What an optimal T2′ certificate looks like

Example 1: indole, in the valence orbitals of 6-31G

Indole (C₈H₇N, SMILES c1ccc2[nH]ccc2c1, with its heavy atoms numbered from the left). Its nuclei are fixed at these points, in Å:
C1 −0.68 −2.139 0
C2 0.717 −2.112 0
C3 1.411 −0.921 0
C4 0.669 0.253 0
N 1.071 1.558 0
C6 −0.035 2.364 0
C7 −1.163 1.604 0
C8 −0.747 0.242 0
C9 −1.421 −0.979 0
H10 −1.183 −3.096 0
H11 1.261 −3.045 0
H12 2.491 −0.9 0
H13 2.025 1.876 0
H14 0.069 3.433 0
H15 −2.173 1.96 0
H16 −2.5 −1.007 0
We keep 44 electrons in 43 localized RHF/6-31G valence orbitals, freeze 18 core electrons and leave out everything beyond the span of the intrinsic atomic orbitals (built on a minimal ANO-RCC basis). Filled in Hartree–Fock: 1 = σ(C1–C2), 2 = π(C2–C1–C9), 3 = σ(C1–C9), 4 = σ(C1–H10), 5 = σ(C2–C3), 6 = π(C2–C3–C4), 7 = σ(C2–H11), 8 = σ(C3–C4), 9 = σ(C3–H12), 10 = σ(C4–N), 11 = σ(C4–C8), 12 = π(C4–C8–C9), 13 = p(N), 14 = σ(N–C6), 15 = σ(N–H13), 16 = σ(C6–C7), 17 = π(C6–C7), 18 = σ(C6–H14), 19 = σ(C7–C8), 20 = σ(C7–H15), 21 = σ(C8–C9), 22 = σ(C9–H16). Empty: 23 = σ*(C1–C2), 24 = π*(C1–C2–C3), 25 = π*(C1–C9–C8), 26 = σ*(C1–C9), 27 = σ*(C1–H10), 28 = σ*(C2–C3), 29 = σ*(C2–H11), 30 = σ*(C3–C4), 31 = π*(C3–C4–C8), 32 = σ*(C3–H12), 33 = σ*(C4–N), 34 = σ*(C4–C8), 35 = σ*(N–C6), 36 = σ*(N–H13), 37 = σ*(C6–C7), 38 = π*(C6–C7), 39 = σ*(C6–H14), 40 = σ*(C7–C8), 41 = σ*(C7–H15), 42 = σ*(C8–C9), 43 = σ*(C9–H16).

H is the Hamiltonian in these orbitals, defined by its integrals rounded to doubles, and E₀ is its lowest singlet energy, in this finite basis and not the continuum. Energies are in millihartree, measured from the Hartree–Fock energy, rounded to −361.33607 hartree. Hartree–Fock means the solution that our iterations reach, which need not be the lowest. Bounds are proved, rounding errors included, and other numbers are only computed. The bounds are rounded outwards, and the windows between them come from the printed numbers. A solve can stop short of its optimum, usually by under 0.1 millihartree, so two solves of the same program can differ slightly.

A lower bound L comes from a semidefinite program that writes H − L as a sum of squares, plus terms that vanish at this electron number and spin. The P, Q and G conditions supply the squares O†O in which O is a sum of terms a_p a_q (P), of terms a†_p a†_q (Q), or of terms a†_p a_q and a constant (G). The T2′ condition supplies (C + u)†(C + u) + (C + v)(C + v)†, whose three-body parts cancel. Here C is a sum of cubic terms a†_p a_q a_r, and u and v are sums of single annihilators. We use the doublet part of T2′, in which C has spin ½ and is a sum of terms E_pq a_r, where E_pq = a†_p↑ a_q↑ + a†_p↓ a_q↓. The dual program minimizes the energy over one- and two-electron density matrices that give the vanishing terms a zero mean and no allowed square a negative one. No real state need have these relaxed density matrices. A square's mean is a quadratic form in its coefficients, so each condition says that this form's matrix has no negative eigenvalue. To write it, we normal-order the terms with respect to Hartree–Fock, and count distinct products of spin-orbital operators as orthonormal.

An upper bound comes from a trial state, for which we try two or more choices of orbitals and starting point, suggested by a rough solve with T2′, and keep the most promising. Apart from the bound, we compute the state's second-order perturbation correction, from a random sample of its terms if there are too many to sum. After the rough solve, each solve starts near the trial state's density matrices or from an earlier solution, so a relaxed value that hardly affects the lower bound can stay too close to the trial state's.

A selected-CI trial state of about 500,000 determinants in localized orbitals gives E₀ ≤ −544.5, and second-order perturbation theory would lower its energy by 29.5. P, Q and G give E₀ ≥ −860.5, so the window between the bounds is 316.0 wide. Adding T2′ gives E₀ ≥ −591.4, a window of 46.9.

Where the energy is. The pair energy of two occupied orbitals is the mean of the terms of H that move an electron from each into the empty orbitals.
pair (a selection) | in the trial state | relaxed, with P, Q and G | relaxed, with T2′ too
2,2: π(C2–C1–C9), π(C2–C1–C9) | −11.4 | −16.9 | −12.6
7,7: σ(C2–H11), σ(C2–H11) | −14.2 | −19.4 | −15.0
10,10: σ(C4–N), σ(C4–N) | −11.6 | −17.1 | −12.3
15,15: σ(N–H13), σ(N–H13) | −14.3 | −19.0 | −15.1
16,17: σ(C6–C7), π(C6–C7) | −14.9 | −20.0 | −16.2
17,17: π(C6–C7), π(C6–C7) | −15.8 | −20.3 | −16.5
18,18: σ(C6–H14), σ(C6–H14) | −14.1 | −19.5 | −14.9
20,20: σ(C7–H15), σ(C7–H15) | −13.8 | −19.1 | −14.6
22,22: σ(C9–H16), σ(C9–H16) | −14.1 | −19.4 | −14.9

Where the slack is. The certificate isn't unique, since a conserved quantity such as N̂ times an annihilator can be moved between C and u and v. We move all of those out of C, which makes its coefficients traceless. A block's weight is the sum of its squared coefficients, its rank counts its orthogonal squares that weigh over 1 millihartree, and its slack is the mean of its squares in the trial state. The slacks add up to the window, apart from rounding. A spin multiplet of squares counts once in the rank, and in full in the weight. With T2′, the ranks can depend on how many squares our solver starts with, and need not be what the optimum requires. With P, Q and G alone:
block | rank | weight | slack
singlet P | 114 | 2900 | 12.16
triplet P | 51 | 6200 | 9.50
singlet Q | 142 | 6300 | 26.80
triplet Q | 53 | 6200 | 14.56
singlet G | 369 | 53000 | 203.62
triplet G | 196 | 16000 | 49.22
With T2′:
block | rank | weight | slack
singlet P | 13 | 1400 | 0.49
triplet P | 0 | under 1 | 0.00
singlet Q | 30 | 2700 | 0.91
triplet Q | 0 | under 1 | 0.00
singlet G | 27 | 5500 | 8.76
triplet G | 1 | 2.8 | 0.00
T2′ | 43 | 49000 | 36.64

Dressed annihilators. The Hartree–Fock state is annihilated by a_s if s is empty and by a†_s if s is filled. So call a_s the leading term of s, in u if s is empty and in v if it is filled. Let Z be the Gram matrix of the T2′ squares' coefficients, shared equally between the two spins, and let W be its block on the leading terms. Column s of Z W⁻¹ defines a square τ_s with the coefficient 1 on the leading term of s and 0 on the other leading terms. With no repulsion, W could be f − μ on the empty orbitals and μ − f on the filled ones, for the Fock matrix f and a Fermi level μ. The table compares them. It then gives, in thousandths, the trial state's mean of the leading term's square alone (n_s or 1 − n_s, for one spin), its mean of τ_s, and the mean of τ_s at the relaxed density matrices of P, Q and G, where a negative value is a violation. We start the solver with each W_ss near |f_ss − μ|. We stop it once the bound has settled, so a W_ss that hardly affects the bound can still be well off its optimal value.
orbital | f_ss | W_ss | leading term alone | τ_s | τ_s, relaxed
1 σ(C1–C2) | −797 | 487 | 8.9 | 0.97 | −8.2
2 π(C2–C1–C9) | −380 | 156 | 25.3 | 3.03 | −17.2
3 σ(C1–C9) | −812 | 500 | 8.8 | 0.96 | −7.9
4 σ(C1–H10) | −663 | 404 | 9.7 | 0.64 | −6.0
5 σ(C2–C3) | −816 | 505 | 8.9 | 0.98 | −8.0
6 π(C2–C3–C4) | −394 | 166 | 25.4 | 3.05 | −16.4
7 σ(C2–H11) | −669 | 410 | 9.7 | 0.63 | −6.0
8 σ(C3–C4) | −827 | 513 | 8.8 | 1.08 | −9.1
9 σ(C3–H12) | −680 | 421 | 9.6 | 0.65 | −6.3
10 σ(C4–N) | −934 | 611 | 9.6 | 1.04 | −7.3
11 σ(C4–C8) | −795 | 481 | 9.7 | 1.25 | −10.2
12 π(C4–C8–C9) | −392 | 161 | 23.3 | 3.34 | −21.2
13 p(N) | −479 | 208 | 10.4 | 2.27 | −12.5
14 σ(N–C6) | −930 | 608 | 9.6 | 0.95 | −6.7
15 σ(N–H13) | −870 | 583 | 9.4 | 0.59 | −4.8
16 σ(C6–C7) | −838 | 526 | 8.9 | 0.91 | −7.3
17 π(C6–C7) | −369 | 141 | 26.7 | 2.94 | −12.9
18 σ(C6–H14) | −714 | 451 | 9.4 | 0.59 | −6.0
19 σ(C7–C8) | −773 | 467 | 9.4 | 1.19 | −9.9
20 σ(C7–H15) | −678 | 418 | 9.3 | 0.62 | −6.1
21 σ(C8–C9) | −804 | 490 | 8.9 | 1.10 | −9.3
22 σ(C9–H16) | −672 | 410 | 9.7 | 0.65 | −6.2
23 σ*(C1–C2) | 830 | 654 | 8.9 | 0.92 | −7.9
24 π*(C1–C2–C3) | 294 | 201 | 27.7 | 3.59 | −19.8
25 π*(C1–C9–C8) | 307 | 208 | 27.5 | 3.45 | −17.3
26 σ*(C1–C9) | 858 | 683 | 8.9 | 0.91 | −7.6
27 σ*(C1–H10) | 687 | 553 | 9.4 | 0.56 | −4.9
28 σ*(C2–C3) | 848 | 672 | 8.9 | 0.91 | −7.6
29 σ*(C2–H11) | 683 | 549 | 9.4 | 0.56 | −4.8
30 σ*(C3–C4) | 839 | 657 | 8.7 | 1.00 | −8.4
31 π*(C3–C4–C8) | 328 | 225 | 25.8 | 3.71 | −29.0
32 σ*(C3–H12) | 676 | 539 | 9.4 | 0.60 | −5.0
33 σ*(C4–N) | 740 | 550 | 10.3 | 1.19 | −10.3
34 σ*(C4–C8) | 809 | 630 | 9.6 | 1.16 | −9.6
35 σ*(N–C6) | 714 | 534 | 10.3 | 1.08 | −9.2
36 σ*(N–H13) | 589 | 436 | 9.5 | 0.62 | −4.5
37 σ*(C6–C7) | 855 | 684 | 9.0 | 0.82 | −7.2
38 π*(C6–C7) | 297 | 212 | 30.5 | 2.98 | −21.8
39 σ*(C6–H14) | 666 | 535 | 9.1 | 0.55 | −4.8
40 σ*(C7–C8) | 796 | 619 | 9.2 | 1.08 | −8.8
41 σ*(C7–H15) | 698 | 561 | 9.0 | 0.55 | −4.7
42 σ*(C8–C9) | 844 | 663 | 8.9 | 1.00 | −8.4
43 σ*(C9–H16) | 683 | 550 | 9.4 | 0.60 | −5.1

Off the diagonal:
orbitals (a selection) | f_st | W_st
10,14 (occupied) | −180 | 155
10,15 (occupied) | −145 | 127
14,15 (occupied) | −144 | 128
16,19 (occupied) | −143 | 124
35,40 (empty) | 91 | 80
37,39 (empty) | −85 | −72
40,42 (empty) | 84 | 73
23,42 (empty) | 84 | 75

Double excitations. If the state has the amplitude t on the excitation i↑ j↓ → a↑ b↓, then to first order τ_a needs the term −t E_bj a_i and τ_i the term t E_jb a_a, in order to vanish on it. First-order perturbation theory with the diagonal of f gives t = −(ai|bj)/Δ, where Δ = f_aa + f_bb − f_ii − f_jj. The trial state's counterpart is ⟨a†_a↑ a†_b↓ a_j↓ a_i↑⟩.
i,j → a,b (a selection) | (ai|bj) | Δ | first-order t | trial state | coefficient in τ_a | in τ_i
1,1 → 23,23: σ(C1–C2), σ(C1–C2) → σ*(C1–C2), σ*(C1–C2) | 151 | 3254 | −0.046 | −0.059 | 0.056 | −0.057
2,2 → 25,25: π(C2–C1–C9), π(C2–C1–C9) → π*(C1–C9–C8), π*(C1–C9–C8) | 80 | 1374 | −0.058 | −0.074 | 0.069 | −0.075
4,4 → 27,27: σ(C1–H10), σ(C1–H10) → σ*(C1–H10), σ*(C1–H10) | 160 | 2700 | −0.059 | −0.084 | 0.074 | −0.069
6,6 → 24,24: π(C2–C3–C4), π(C2–C3–C4) → π*(C1–C2–C3), π*(C1–C2–C3) | 82 | 1376 | −0.060 | −0.076 | 0.069 | −0.079
8,8 → 30,30: σ(C3–C4), σ(C3–C4) → σ*(C3–C4), σ*(C3–C4) | 152 | 3332 | −0.046 | −0.058 | 0.055 | −0.056
9,9 → 32,32: σ(C3–H12), σ(C3–H12) → σ*(C3–H12), σ*(C3–H12) | 160 | 2712 | −0.059 | −0.083 | 0.073 | −0.069
11,11 → 34,34: σ(C4–C8), σ(C4–C8) → σ*(C4–C8), σ*(C4–C8) | 153 | 3208 | −0.048 | −0.060 | 0.058 | −0.059
14,14 → 35,35: σ(N–C6), σ(N–C6) → σ*(N–C6), σ*(N–C6) | 167 | 3288 | −0.051 | −0.064 | 0.058 | −0.067
15,15 → 36,36: σ(N–H13), σ(N–H13) → σ*(N–H13), σ*(N–H13) | 171 | 2918 | −0.059 | −0.081 | 0.067 | −0.075
17,17 → 38,38: π(C6–C7), π(C6–C7) → π*(C6–C7), π*(C6–C7) | 119 | 1332 | −0.089 | −0.123 | 0.109 | −0.128
18,18 → 39,39: σ(C6–H14), σ(C6–H14) → σ*(C6–H14), σ*(C6–H14) | 160 | 2760 | −0.058 | −0.082 | 0.070 | −0.068
19,19 → 40,40: σ(C7–C8), σ(C7–C8) → σ*(C7–C8), σ*(C7–C8) | 153 | 3138 | −0.049 | −0.063 | 0.060 | −0.060
20,20 → 41,41: σ(C7–H15), σ(C7–H15) → σ*(C7–H15), σ*(C7–H15) | 159 | 2752 | −0.058 | −0.082 | 0.071 | −0.067
21,21 → 42,42: σ(C8–C9), σ(C8–C9) → σ*(C8–C9), σ*(C8–C9) | 153 | 3296 | −0.046 | −0.059 | 0.057 | −0.056
22,22 → 43,43: σ(C9–H16), σ(C9–H16) → σ*(C9–H16), σ*(C9–H16) | 160 | 2710 | −0.059 | −0.084 | 0.073 | −0.069

Other terms. These are the largest coefficients of E_pq a_r in some of the τ_s. Before each we give the integral (sr|pq), to which its product with a†_s contributes.

τ_2, led by π(C2–C1–C9):
p,q,r | (sr|pq) | coefficient
4,4,2: σ(C1–H10), σ(C1–H10), π(C2–C1–C9) | 371 | −0.16
27,27,2: σ*(C1–H10), σ*(C1–H10), π(C2–C1–C9) | 371 | −0.16
27,27,25: σ*(C1–H10), σ*(C1–H10), π*(C1–C9–C8) | 86 | −0.15
4,4,25: σ(C1–H10), σ(C1–H10), π*(C1–C9–C8) | 87 | −0.15
23,23,25: σ*(C1–C2), σ*(C1–C2), π*(C1–C9–C8) | 87 | −0.15
1,1,25: σ(C1–C2), σ(C1–C2), π*(C1–C9–C8) | 91 | −0.14
26,26,2: σ*(C1–C9), σ*(C1–C9), π(C2–C1–C9) | 442 | −0.14
3,3,2: σ(C1–C9), σ(C1–C9), π(C2–C1–C9) | 450 | −0.12

τ_6, led by π(C2–C3–C4):
p,q,r | (sr|pq) | coefficient
9,9,6: σ(C3–H12), σ(C3–H12), π(C2–C3–C4) | 372 | −0.15
32,32,6: σ*(C3–H12), σ*(C3–H12), π(C2–C3–C4) | 371 | −0.14
28,28,6: σ*(C2–C3), σ*(C2–C3), π(C2–C3–C4) | 445 | −0.14
32,32,24: σ*(C3–H12), σ*(C3–H12), π*(C1–C2–C3) | 89 | −0.13
29,29,24: σ*(C2–H11), σ*(C2–H11), π*(C1–C2–C3) | −82 | 0.13
9,9,24: σ(C3–H12), σ(C3–H12), π*(C1–C2–C3) | 90 | −0.13
7,7,24: σ(C2–H11), σ(C2–H11), π*(C1–C2–C3) | −83 | 0.13
5,5,6: σ(C2–C3), σ(C2–C3), π(C2–C3–C4) | 454 | −0.13

τ_25, led by π*(C1–C9–C8):
p,q,r | (sr|pq) | coefficient
22,22,25: σ(C9–H16), σ(C9–H16), π*(C1–C9–C8) | 394 | 0.14
1,1,2: σ(C1–C2), σ(C1–C2), π(C2–C1–C9) | 91 | 0.14
43,43,25: σ*(C9–H16), σ*(C9–H16), π*(C1–C9–C8) | 395 | 0.14
3,3,25: σ(C1–C9), σ(C1–C9), π*(C1–C9–C8) | 462 | 0.14
23,23,2: σ*(C1–C2), σ*(C1–C2), π(C2–C1–C9) | 87 | 0.13
4,4,2: σ(C1–H10), σ(C1–H10), π(C2–C1–C9) | 87 | 0.13
3,3,12: σ(C1–C9), σ(C1–C9), π(C4–C8–C9) | −71 | −0.13
22,22,12: σ(C9–H16), σ(C9–H16), π(C4–C8–C9) | −73 | −0.12

How the squares rebuild H. The term a†_s↑ a†_p↓ a_q↓ a_r↑ has the coefficient (sr|pq) in H. The T2′ squares supply it through products of a cubic term with a single operator from u or v, which can carry any of the four indices, and through products of two cubic terms. Up to rounding, the parts in each row add up to the integral.
integral (a selection) | value | single s | single r | single p | single q | two cubic terms | P | Q and G
(5,6|24,28) | −34 | −12 | −2 | −3 | −20 | 3 | 0 | 0
(10,13|10,13) | 52 | −3 | 2 | −3 | 2 | 1 | 0 | 53
(10,33|10,33) | 170 | 39 | 31 | 39 | 31 | −9 | 2 | 38
(13,17|38,17) | 34 | −1 | 7 | 14 | 7 | 0 | 0 | 7
(15,36|15,36) | 171 | 42 | 30 | 42 | 30 | −16 | 12 | 32
(16,17|16,17) | 58 | 4 | 3 | 4 | 3 | 4 | 0 | 40
(16,17|37,38) | 42 | 9 | 3 | 16 | 10 | 3 | 0 | 0
(24,25|24,25) | 33 | 0 | −1 | 0 | −1 | 4 | 25 | 5
(37,38|37,38) | 37 | 9 | 3 | 9 | 3 | 1 | 11 | 1

Example 2: piperidine with its C5–H15 bond stretched to 1.70 Å, in the valence orbitals of 6-31G

The definitions and methods carry over from above, with every symbol now referring to this example.

Piperidine (C₅H₁₁N, SMILES C1CCNCC1, with its heavy atoms numbered from the left), with its C5–H15 bond stretched from 1.09 to 1.70 Å. Its nuclei are fixed at these points, in Å:
C1 −0.225 −1.443 0.01
C2 0.244 −0.696 1.257
C3 −0.226 0.763 1.192
N 0.212 1.449 −0.009
C5 −0.216 0.746 −1.205
C6 0.254 −0.714 −1.245
H7 −1.317 −1.486 0.005
H8 0.153 −2.468 0.018
H9 −0.148 −1.173 2.157
H10 1.336 −0.721 1.309
H11 0.141 1.321 2.057
H12 −1.32 0.794 1.204
H13 1.227 1.513 −0.006
H14 0.157 1.292 −2.074
H15 −1.915 0.794 −1.237
H16 1.347 −0.74 −1.287
H17 −0.131 −1.204 −2.141
We keep 36 electrons in 35 localized RHF/6-31G valence orbitals, freeze 12 core electrons and leave out everything beyond the span of the intrinsic atomic orbitals (built on a minimal ANO-RCC basis). Filled in Hartree–Fock: 1 = σ(C1–C2), 2 = σ(C1–C6), 3 = σ(C1–H7), 4 = σ(C1–H8), 5 = σ(C2–C3), 6 = σ(C2–H9), 7 = σ(C2–H10), 8 = σ(C3–N), 9 = σ(C3–H11), 10 = σ(C3–H12), 11 = sp(N), 12 = σ(N–C5), 13 = σ(N–H13), 14 = σ(C5–C6), 15 = σ(C5–H14), 16 = σ(C5–H15), 17 = σ(C6–H16), 18 = σ(C6–H17). Empty: 19 = σ*(C1–C2), 20 = σ*(C1–C6), 21 = σ*(C1–H7), 22 = σ*(C1–H8), 23 = σ*(C2–C3), 24 = σ*(C2–H9), 25 = σ*(C2–H10), 26 = σ*(C3–N), 27 = σ*(C3–H11), 28 = σ*(C3–H12), 29 = σ*(N–C5), 30 = σ*(N–H13), 31 = σ*(C5–C6), 32 = σ*(C5–H14), 33 = σ*(C5–H15), 34 = σ*(C6–H16), 35 = σ*(C6–H17).

Energies are in millihartree, measured from the Hartree–Fock energy, rounded to −249.98274 hartree.

A selected-CI trial state of about 500,000 determinants in localized orbitals gives E₀ ≤ −412.2, and second-order perturbation theory would lower its energy by 8.1. P, Q and G give E₀ ≥ −596.5, so the window between the bounds is 184.3 wide. Adding T2′ gives E₀ ≥ −426.1, a window of 13.9.

Where the energy is.
pair (a selection) | in the trial state | relaxed, with P, Q and G | relaxed, with T2′ too
9,9: σ(C3–H11), σ(C3–H11) | −15.0 | −19.5 | −15.3
10,10: σ(C3–H12), σ(C3–H12) | −14.9 | −19.4 | −15.2
12,12: σ(N–C5), σ(N–C5) | −14.6 | −19.3 | −14.9
13,13: σ(N–H13), σ(N–H13) | −15.6 | −19.3 | −15.8
15,15: σ(C5–H14), σ(C5–H14) | −15.1 | −20.2 | −15.4
16,16: σ(C5–H15), σ(C5–H15) | −31.4 | −33.7 | −31.9

Where the slack is. With P, Q and G alone:
block | rank | weight | slack
singlet P | 73 | 1900 | 6.17
triplet P | 20 | 4100 | 6.90
singlet Q | 100 | 4900 | 16.10
triplet Q | 37 | 5200 | 10.67
singlet G | 246 | 39000 | 114.93
triplet G | 136 | 12000 | 29.45
With T2′:
block | rank | weight | slack
singlet P | 23 | 1300 | 0.20
triplet P | 0 | under 1 | 0.00
singlet Q | 21 | 2500 | 0.26
triplet Q | 1 | 15 | 0.00
singlet G | 20 | 3600 | 2.22
triplet G | 3 | 11 | 0.00
T2′ | 35 | 37000 | 11.10

Dressed annihilators.
orbital | f_ss | W_ss | leading term alone | τ_s | τ_s, relaxed
1 σ(C1–C2) | −695 | 419 | 12.2 | 0.50 | −8.9
2 σ(C1–C6) | −697 | 420 | 12.3 | 0.51 | −9.2
3 σ(C1–H7) | −648 | 404 | 11.0 | 0.30 | −5.1
4 σ(C1–H8) | −650 | 412 | 11.0 | 0.30 | −5.2
5 σ(C2–C3) | −701 | 422 | 12.1 | 0.52 | −8.7
6 σ(C2–H9) | −653 | 415 | 11.0 | 0.30 | −5.3
7 σ(C2–H10) | −653 | 410 | 11.0 | 0.29 | −5.0
8 σ(C3–N) | −815 | 521 | 12.3 | 0.46 | −6.8
9 σ(C3–H11) | −658 | 417 | 11.1 | 0.30 | −5.1
10 σ(C3–H12) | −655 | 407 | 11.1 | 0.31 | −5.1
11 sp(N) | −454 | 174 | 4.0 | 0.75 | −2.9
12 σ(N–C5) | −827 | 529 | 12.8 | 0.49 | −7.3
13 σ(N–H13) | −804 | 533 | 11.3 | 0.32 | −4.9
14 σ(C5–C6) | −728 | 441 | 12.5 | 0.55 | −9.9
15 σ(C5–H14) | −690 | 441 | 11.4 | 0.33 | −6.0
16 σ(C5–H15) | −439 | 218 | 44.6 | 0.73 | −7.1
17 σ(C6–H16) | −666 | 421 | 11.1 | 0.33 | −6.0
18 σ(C6–H17) | −657 | 416 | 11.1 | 0.31 | −5.5
19 σ*(C1–C2) | 627 | 463 | 12.3 | 0.49 | −8.6
20 σ*(C1–C6) | 622 | 458 | 12.4 | 0.50 | −8.6
21 σ*(C1–H7) | 653 | 515 | 10.9 | 0.28 | −5.0
22 σ*(C1–H8) | 653 | 518 | 10.9 | 0.28 | −4.7
23 σ*(C2–C3) | 619 | 459 | 12.8 | 0.54 | −9.8
24 σ*(C2–H9) | 650 | 515 | 10.9 | 0.29 | −4.8
25 σ*(C2–H10) | 647 | 510 | 10.9 | 0.28 | −4.9
26 σ*(C3–N) | 623 | 446 | 13.1 | 0.54 | −10.2
27 σ*(C3–H11) | 648 | 513 | 11.0 | 0.29 | −4.9
28 σ*(C3–H12) | 648 | 510 | 11.1 | 0.30 | −5.3
29 σ*(N–C5) | 612 | 436 | 13.7 | 0.57 | −10.9
30 σ*(N–H13) | 605 | 450 | 11.8 | 0.34 | −5.5
31 σ*(C5–C6) | 603 | 442 | 13.2 | 0.59 | −10.6
32 σ*(C5–H14) | 633 | 497 | 11.3 | 0.31 | −5.5
33 σ*(C5–H15) | 260 | 162 | 45.4 | 0.96 | −7.4
34 σ*(C6–H16) | 636 | 497 | 11.0 | 0.31 | −5.0
35 σ*(C6–H17) | 645 | 509 | 11.0 | 0.30 | −4.8

Off the diagonal:
orbitals (a selection) | f_st | W_st
8,13 (occupied) | −161 | 141
8,12 (occupied) | −161 | 138
12,13 (occupied) | −157 | 136
14,15 (occupied) | −117 | 106
30,33 (empty) | 53 | 41
33,34 (empty) | 52 | 41
24,26 (empty) | 44 | 38
29,35 (empty) | −44 | −38

Double excitations.
i,j → a,b (a selection) | (ai|bj) | Δ | first-order t | trial state | coefficient in τ_a | in τ_i
1,2 → 19,20: σ(C1–C2), σ(C1–C6) → σ*(C1–C2), σ*(C1–C6) | 43 | 2641 | −0.016 | −0.020 | 0.019 | −0.019
1,5 → 19,23: σ(C1–C2), σ(C2–C3) → σ*(C1–C2), σ*(C2–C3) | −42 | 2642 | 0.016 | 0.019 | −0.019 | 0.019
1,7 → 19,25: σ(C1–C2), σ(C2–H10) → σ*(C1–C2), σ*(C2–H10) | −43 | 2622 | 0.016 | 0.018 | −0.018 | 0.018
2,4 → 20,22: σ(C1–C6), σ(C1–H8) → σ*(C1–C6), σ*(C1–H8) | 43 | 2622 | −0.016 | −0.019 | 0.018 | −0.018
2,14 → 20,31: σ(C1–C6), σ(C5–C6) → σ*(C1–C6), σ*(C5–C6) | 42 | 2650 | −0.016 | −0.019 | 0.019 | −0.019
5,7 → 23,25: σ(C2–C3), σ(C2–H10) → σ*(C2–C3), σ*(C2–H10) | 42 | 2620 | −0.016 | −0.018 | 0.017 | −0.018
5,9 → 23,27: σ(C2–C3), σ(C3–H11) → σ*(C2–C3), σ*(C3–H11) | −43 | 2626 | 0.016 | 0.019 | −0.017 | 0.019
8,8 → 26,26: σ(C3–N), σ(C3–N) → σ*(C3–N), σ*(C3–N) | 169 | 2876 | −0.059 | −0.081 | 0.071 | −0.078
8,12 → 26,29: σ(C3–N), σ(N–C5) → σ*(C3–N), σ*(N–C5) | −59 | 2877 | 0.021 | 0.023 | −0.021 | 0.024
8,13 → 26,30: σ(C3–N), σ(N–H13) → σ*(C3–N), σ*(N–H13) | −59 | 2847 | 0.021 | 0.022 | −0.021 | 0.023
9,9 → 27,27: σ(C3–H11), σ(C3–H11) → σ*(C3–H11), σ*(C3–H11) | 160 | 2612 | −0.061 | −0.090 | 0.075 | −0.075
9,10 → 27,28: σ(C3–H11), σ(C3–H12) → σ*(C3–H11), σ*(C3–H12) | 44 | 2609 | −0.017 | −0.018 | 0.015 | −0.016
10,10 → 28,28: σ(C3–H12), σ(C3–H12) → σ*(C3–H12), σ*(C3–H12) | 159 | 2606 | −0.061 | −0.089 | 0.075 | −0.077
12,13 → 29,30: σ(N–C5), σ(N–H13) → σ*(N–C5), σ*(N–H13) | 59 | 2848 | −0.021 | −0.022 | 0.020 | −0.022
12,16 → 29,33: σ(N–C5), σ(C5–H15) → σ*(N–C5), σ*(C5–H15) | −41 | 2138 | 0.019 | 0.020 | −0.020 | 0.021
13,13 → 30,30: σ(N–H13), σ(N–H13) → σ*(N–H13), σ*(N–H13) | 172 | 2818 | −0.061 | −0.088 | 0.077 | −0.079
14,14 → 31,31: σ(C5–C6), σ(C5–C6) → σ*(C5–C6), σ*(C5–C6) | 152 | 2662 | −0.057 | −0.080 | 0.070 | −0.076
14,16 → 31,33: σ(C5–C6), σ(C5–H15) → σ*(C5–C6), σ*(C5–H15) | 44 | 2030 | −0.022 | −0.022 | 0.021 | −0.024
15,16 → 32,33: σ(C5–H14), σ(C5–H15) → σ*(C5–H14), σ*(C5–H15) | 45 | 2022 | −0.022 | −0.022 | 0.017 | −0.018
16,16 → 33,33: σ(C5–H15), σ(C5–H15) → σ*(C5–H15), σ*(C5–H15) | 158 | 1398 | −0.113 | −0.191 | 0.152 | −0.202
17,17 → 34,34: σ(C6–H16), σ(C6–H16) → σ*(C6–H16), σ*(C6–H16) | 157 | 2604 | −0.060 | −0.088 | 0.077 | −0.073
18,18 → 35,35: σ(C6–H17), σ(C6–H17) → σ*(C6–H17), σ*(C6–H17) | 159 | 2604 | −0.061 | −0.089 | 0.077 | −0.073

Other terms.

τ_16, led by σ(C5–H15):
p,q,r | (sr|pq) | coefficient
16,33,33: σ(C5–H15), σ*(C5–H15), σ*(C5–H15) | 158 | −0.20
16,16,16: σ(C5–H15), σ(C5–H15), σ(C5–H15) | 512 | −0.19
33,33,16: σ*(C5–H15), σ*(C5–H15), σ(C5–H15) | 504 | −0.14
15,15,33: σ(C5–H14), σ(C5–H14), σ*(C5–H15) | 116 | −0.12
32,32,33: σ*(C5–H14), σ*(C5–H14), σ*(C5–H15) | 118 | −0.12
29,29,33: σ*(N–C5), σ*(N–C5), σ*(C5–H15) | 121 | −0.11
12,12,33: σ(N–C5), σ(N–C5), σ*(C5–H15) | 109 | −0.11
14,14,33: σ(C5–C6), σ(C5–C6), σ*(C5–H15) | 113 | −0.11

τ_20, led by σ*(C1–C6):
p,q,r | (sr|pq) | coefficient
2,2,20: σ(C1–C6), σ(C1–C6), σ*(C1–C6) | 622 | 0.09
22,22,2: σ*(C1–H8), σ*(C1–H8), σ(C1–C6) | 105 | 0.08
21,21,2: σ*(C1–H7), σ*(C1–H7), σ(C1–C6) | 104 | 0.08
4,4,2: σ(C1–H8), σ(C1–H8), σ(C1–C6) | 96 | 0.08
3,3,2: σ(C1–H7), σ(C1–H7), σ(C1–C6) | 96 | 0.08
35,35,2: σ*(C6–H17), σ*(C6–H17), σ(C1–C6) | −104 | −0.08
19,19,2: σ*(C1–C2), σ*(C1–C2), σ(C1–C6) | 101 | 0.08
34,34,2: σ*(C6–H16), σ*(C6–H16), σ(C1–C6) | −104 | −0.08

How the squares rebuild H.
integral (a selection) | value | single s | single r | single p | single q | two cubic terms | P | Q and G
(8,11|8,11) | 38 | −6 | −1 | −6 | −1 | −3 | 0 | 54
(8,11|26,11) | −26 | 0 | −3 | −13 | −1 | 1 | 0 | −9
(10,26|28,26) | 20 | 5 | 7 | 0 | 6 | 0 | 1 | 0
(11,13|11,13) | 38 | 2 | −13 | 2 | −13 | −6 | 0 | 66
(11,13|11,30) | 26 | 3 | 0 | 2 | 11 | 0 | 0 | 10
(12,29|12,29) | 170 | 38 | 31 | 38 | 31 | −11 | 3 | 40
(13,30|13,30) | 172 | 39 | 35 | 39 | 35 | −15 | 7 | 32
(23,26|23,26) | 25 | −1 | 2 | −1 | 2 | −3 | 26 | 1
(26,27|26,27) | 24 | 0 | −7 | 0 | −7 | −3 | 40 | 1